Local energies of the spin-3/2 Ising J₁–J₂ chain with a field along x

Each site n ∈ ℤ has a spin Sₙ of length 3/2 (ħ = 1), and

H = Σₙ [−SᶻₙSᶻₙ₊₁ − 0.5 SᶻₙSᶻₙ₊₂ − 2.25 Sˣₙ].

Bound the ground-state energy per site, e, by Barta's inequality with Jastrow functions.

Bounds are rounded outwards (lower ones down, upper ones and ⟨H⟩ up), but a fraction's decimal after ≈ is rounded to the nearest. Gaps come from the printed bounds.

No off-diagonal element in the z basis is positive. The ground state is then nonnegative, so for any ψ > 0, e is an average of the local energy Hψ/ψ per site over configurations, and at least its minimum. For spins of length s and z component m, put ψ = φ Π √binomial(2s, s + m). A step from m to m ± 1 then contributes s ∓ m in place of a square root. Single and double arrows are m = ±½ and ±3/2.

For φ = 1 the local energy is −6.75 on the repeated pattern ⇑, −3.75 on ↑, −4.75 on ⇑↑, −3.25 on ⇑↓ and −5.25 on ⇑⇑↑, and a search of all patterns finds nothing lower than −6.75.

For φ = Πₙ u^((Sᶻₙ)²), lowering Sᶻₙ multiplies φ by u^(−2Sᶻₙ + 1) (with the values before the move).

pattern | local energy | at u = 7/5
⇑ | −3.375 − 3.375u⁻² | −5.0969
↑ | −2.625 − 1.125u² | −4.8300
⇑↑ | −2.5 − 1.6875u⁻² − 0.5625u² | −4.4635
⇑↓ | −1 − 1.6875u⁻² − 0.5625u² | −2.9635
⇑⇑↑ | −2.625 − 2.25u⁻² − 0.375u² | −4.5080

Each piece of the local energy depends on at most three consecutive spins, so a configuration is a path through overlapping words, and the lowest is a cycle. The table shows a few, including the lowest from a search of them all, the pattern ⇑, so e ≥ −999/196 ≈ −5.0969.

For φ = Πₙ u^((Sᶻₙ)²) v^(2 SᶻₙSᶻₙ₊₁), lowering Sᶻₙ multiplies φ by u^(−2Sᶻₙ + 1) v^(−2Sᶻₙ₋₁ − 2Sᶻₙ₊₁).

pattern | local energy | at u = 5/4, v = 10/9
⇑ | −3.375 − 3.375u⁻²v⁻⁶ | −4.52291
↑ | −0.375 − 2.25v⁻² − 1.125u²v² | −4.3676
⇑↑ | −1.375 − 1.6875u⁻²v⁻² − 1.125v⁻⁶ − 0.5625u²v⁶ | −4.5015
⇑↓ | 0.125 − 1.6875u⁻²v² − 1.125v⁶ − 0.5625u²v⁻⁶ | −3.7923

With words of three spins, the search finds no cycle below the pattern ⇑, so e ≥ −4.5230.

For φ = Πₙ u^((Sᶻₙ)²) v^(2 (SᶻₙSᶻₙ₊₁ + SᶻₙSᶻₙ₊₂)), lowering Sᶻₙ multiplies φ by u^(−2Sᶻₙ + 1) v^(−2Sᶻₙ₋₂ − 2Sᶻₙ₋₁ − 2Sᶻₙ₊₁ − 2Sᶻₙ₊₂).

pattern | local energy | at u = 15/13, v = 13/12
⇑ | −3.375 − 3.375u⁻²v⁻¹² | −4.3451
↑ | −0.375 − 2.25v⁻⁴ − 1.125u²v⁴ | −4.0715
⇑↑ | −1.375 − 1.6875u⁻²v⁻⁸ − 1.125v⁻⁸ − 0.5625u²v⁸ | −4.0569
⇑↓ | 0.125 − 1.6875u⁻²v⁻⁴ − 1.125v⁴ − 0.5625u²v⁻⁴ | −2.8885
⇑⇑↑ | −1.875 − 2.25u⁻²v⁻⁸ − 0.75v⁻¹² − 0.375u²v¹² | −4.35743
⇑↑↑ | −0.875 − 1.125u⁻²v⁻⁴ − 1.5v⁻⁸ − 0.75u²v⁸ | −4.1735

With words of five spins, the search finds no cycle below the pattern ⇑⇑↑, so e ≥ −4.3575.

A matrix-product state of bond dimension 16 gives e ≤ −4.224. Each row below optimizes one factor for every product of z components of its type and of even degree. The factors printed above were simplified, so a row of the same type can do better. A gap is the distance to −4.224 as a fraction of |e| ≈ 4.224.

products | factors | e ≥ | gap | some lowest patterns | ⟨H⟩ in ψ | time
one site | 1 | −4.985 | 18% | ⇑, ↑ | −2.825 | 0.01 s
pairs, distance ≤ 1 | 2 | −4.511 | 6.8% | ⇑, ⇑↑ | −3.618 | 0.01 s
pairs, distance ≤ 2 | 3 | −4.354 | 3.1% | ⇑, ⇑⇑↑ | −3.871 | 0.02 s
pairs, distance ≤ 3 | 4 | −4.345 | 2.9% | ⇑, ⇑⇑⇑↑, ⇑⇑⇑↑↑ | not computed | 0.1 s
degree ≤ 4, distance ≤ 2 | 12 | −4.261 | 0.88% | ⇑, ↑, ⇑⇑↑ | −4.057 | 0.2 s
degree ≤ 4, distance ≤ 3 | 23 | −4.250 | 0.62% | ⇑, ⇓, ⇑↑ | not computed | 1 s

So local energies and that state give −4.250 ≤ e ≤ −4.224. The lower bound comes from the optimized factors of the row “degree ≤ 4, distance ≤ 3”, by a separate certificate that is not printed. For comparison, locally translation-invariant density matrices on three spins give e ≥ −4.243 (0.04 s), a gap of 0.019, which is 1.4 times narrower than the 0.026 of local energies. Altogether, with those density matrices, −4.243 ≤ e ≤ −4.224.